The spectral gap from a supersymmetric partner

(a) On the line let W = 2x³ − x/4 and H₋ = −d²/dx² + W² − W′. Bound the gap Δ above its ground state.
(b) As in (a), with W = 2x³ − x/2.

Bounds are rounded outwards (lower ones down, upper ones up). Percentages come from the rounded numbers as printed.

(a) With Q = d/dx + W, H₋ = Q†Q annihilates the normalizable exp(−∫W). QQ† has the same spectrum without that zero, so Δ is the lowest level of H = QQ† = −d²/dx² + V, with V = W² + W′. V and its ground state are even, so only x > 0 is written. For x > 0, V = 4x⁶ − x⁴ + 97x²/16 − 1/4.

The Bakry–Émery bound Δ ≥ inf 2W′ says nothing, as 2W′ = 12x² − 1/2 gets down to about −0.50.

For real w(x), integrating ‖ψ′ + wψ‖² by parts gives H = A†A + U, with A = d/dx + w and U = V + w′ − w² (w(0) = 0 leaves no boundary term). As A†A ≥ 0, Δ ≥ inf U, and a number lies under U if the difference can be written with no negative term.

With w = ax, U = 4x⁶ − x⁴ + (97/16 − a²)x² + a − 1/4, and inf U is largest near a = 2.48. For w = 5x/2,
  w′ = 5/2 and w² = 25x²/4
  U = 4x⁶ − x⁴ − 3x²/16 + 9/4
  U − 11/5 = 4x⁶ − x⁴ − 3x²/16 + 1/20 = 4x²(x² − 1/4)² + (x² − 7/32)² + 11/5120 ≥ 0
so Δ ≥ 11/5 = 2.2.

With w = bx³ + ax, U = (4 − b²)x⁶ − (2ab + 1)x⁴ + (−a² + 3b + 97/16)x² + a − 1/4, and inf U is largest near a = 2.59 and b = 0.550. For w = 2x³/3 + 31x/12,
  w′ = 2x² + 31/12 and w² = 4x⁶/9 + 31x⁴/9 + 961x²/144
  U = 32x⁶/9 − 40x⁴/9 + 25x²/18 + 7/3
  U − 7/3 = 32x⁶/9 − 40x⁴/9 + 25x²/18 = (32/9)x²(x² − 5/8)² ≥ 0
so Δ ≥ 7/3 > 2.333.

With w = kx³ + bx² + ax, U = (4 − k²)x⁶ − 2bkx⁵ − (2ak + b² + 1)x⁴ − 2abx³ + (−a² + 3k + 97/16)x² + 2bx + a − 1/4, and inf U is largest near a = 2.71, b = −0.406 and k = 1.01. For w = x³ − 3x²/8 + 27x/10,
  w′ = 3x² − 3x/4 + 27/10 and w² = x⁶ − 3x⁵/4 + 1773x⁴/320 − 81x³/40 + 729x²/100
  U = 3x⁶ + 3x⁵/4 − 2093x⁴/320 + 81x³/40 + 709x²/400 − 3x/4 + 49/20
  U − 237/100 = (x − 4/5)²[x(x − 1/4)²(3x + 141/20) + (169/50)(x − 5/26)² + 603x²/1600] + 27x³/8000 + 41x²/10000 ≥ 0
so Δ ≥ 237/100 = 2.37.

No orthogonality is needed for an upper bound on the partner. Take ψ = (1 + x²)φ with φ = e^(−9x²/4), so that ψ′/φ = −9x³/2 − 5x/2. Averaging over the normalized φ², ⟨xⁿ⁺²⟩/⟨xⁿ⟩ = (n + 1)/9, so ⟨x²⟩ = 1/9, ⟨x⁴⟩ = 1/27, ⟨x⁶⟩ = 5/243, ⟨x⁸⟩ = 35/2187 and ⟨x¹⁰⟩ = 35/2187. Then
  norm = ⟨x⁴ + 2x² + 1⟩ = 1/27 + 2/9 + 1 = 34/27
  kinetic = ⟨81x⁶/4 + 45x⁴/2 + 25x²/4⟩ = 5/12 + 5/6 + 25/36 = 35/18
  potential = ⟨4x¹⁰ + 7x⁸ + 129x⁶/16 + 87x⁴/8 + 89x²/16 − 1/4⟩ = 140/2187 + 245/2187 + 215/1296 + 29/72 + 89/144 − 1/4 = 19469/17496
and Δ ≤ (35/18 + 19469/17496)/(34/27) = 53489/22032 < 2.428.

So 2.370 ≤ Δ ≤ 2.428, a gap of 2.4% of Δ itself. Numerically (uncertified) Δ ≈ 2.4229. On the same scale the lower bounds 2.200, 2.333 and 2.370 miss it by 9.2%, 3.7% and 2.2%, and the upper by 0.21%.

(b) For x > 0, V = 4x⁶ − 2x⁴ + 25x²/4 − 1/2.

The Bakry–Émery bound Δ ≥ inf 2W′ says nothing, as 2W′ = 12x² − 1 gets down to about −1.0.

With w = ax, U = 4x⁶ − 2x⁴ + (25/4 − a²)x² + a − 1/2, and inf U is largest near a = 2.45. For w = 5x/2,
  w′ = 5/2 and w² = 25x²/4
  U = 4x⁶ − 2x⁴ + 2
  U − 52/27 = 4x⁶ − 2x⁴ + 2/27 = (x² − 1/3)²(4x² + 2/3) ≥ 0
so Δ ≥ 52/27 > 1.925.

With w = bx³ + ax, U = (4 − b²)x⁶ − (2ab + 2)x⁴ + (−a² + 3b + 25/4)x² + a − 1/2, and inf U is largest near a = 2.53 and b = 0.425. For w = 12x³/25 + 63x/25,
  w′ = 36x²/25 + 63/25 and w² = 144x⁶/625 + 1512x⁴/625 + 3969x²/625
  U = 2356x⁶/625 − 2762x⁴/625 + 3349x²/2500 + 101/50
  U − 101/50 = 2356x⁶/625 − 2762x⁴/625 + 3349x²/2500 = (2356/625)x²(x² − 1381/2356)² + 654x²/14725 ≥ 0
so Δ ≥ 101/50 = 2.02.

With w = kx³ + bx² + ax, U = (4 − k²)x⁶ − 2bkx⁵ − (2ak + b² + 2)x⁴ − 2abx³ + (−a² + 3k + 25/4)x² + 2bx + a − 1/2, and inf U is largest near a = 2.67, b = −0.462 and k = 0.943. For w = x³ − 11x²/20 + 27x/10,
  w′ = 3x² − 11x/10 + 27/10 and w² = x⁶ − 11x⁵/10 + 2281x⁴/400 − 297x³/100 + 729x²/100
  U = 3x⁶ + 11x⁵/10 − 3081x⁴/400 + 297x³/100 + 49x²/25 − 11x/10 + 11/5
  U − 413/200 = (x − 1/4)²[(x − 4/5)²(3x² + 37x/5 + 845/256) + 187x²/6400 + 231x/4000] + (1/64)(x − 17/40)² + 3/20480 ≥ 0
so Δ ≥ 413/200 = 2.065.

Take ψ = (1 + 9x²/8)φ with φ = e^(−9x²/4), so that ψ′/φ = −81x³/16 − 9x/4. Averaging over the normalized φ², ⟨xⁿ⁺²⟩/⟨xⁿ⟩ = (n + 1)/9, so ⟨x²⟩ = 1/9, ⟨x⁴⟩ = 1/27, ⟨x⁶⟩ = 5/243, ⟨x⁸⟩ = 35/2187 and ⟨x¹⁰⟩ = 35/2187. Then
  norm = ⟨81x⁴/64 + 9x²/4 + 1⟩ = 3/64 + 1/4 + 1 = 83/64
  kinetic = ⟨6561x⁶/256 + 729x⁴/32 + 81x²/16⟩ = 135/256 + 27/32 + 9/16 = 495/256
  potential = ⟨81x¹⁰/16 + 207x⁸/32 + 1897x⁶/256 + 1463x⁴/128 + 41x²/8 − 1/2⟩ = 35/432 + 805/7776 + 9485/62208 + 1463/3456 + 41/72 − 1/2 = 51619/62208
and Δ ≤ (495/256 + 51619/62208)/(83/64) = 42976/20169 < 2.131.

So 2.065 ≤ Δ ≤ 2.131, a gap of 3.1% of Δ itself. Numerically (uncertified) Δ ≈ 2.1251. On the same scale the lower bounds 1.925, 2.020 and 2.065 miss it by 9.4%, 4.9% and 2.8%, and the upper by 0.28%.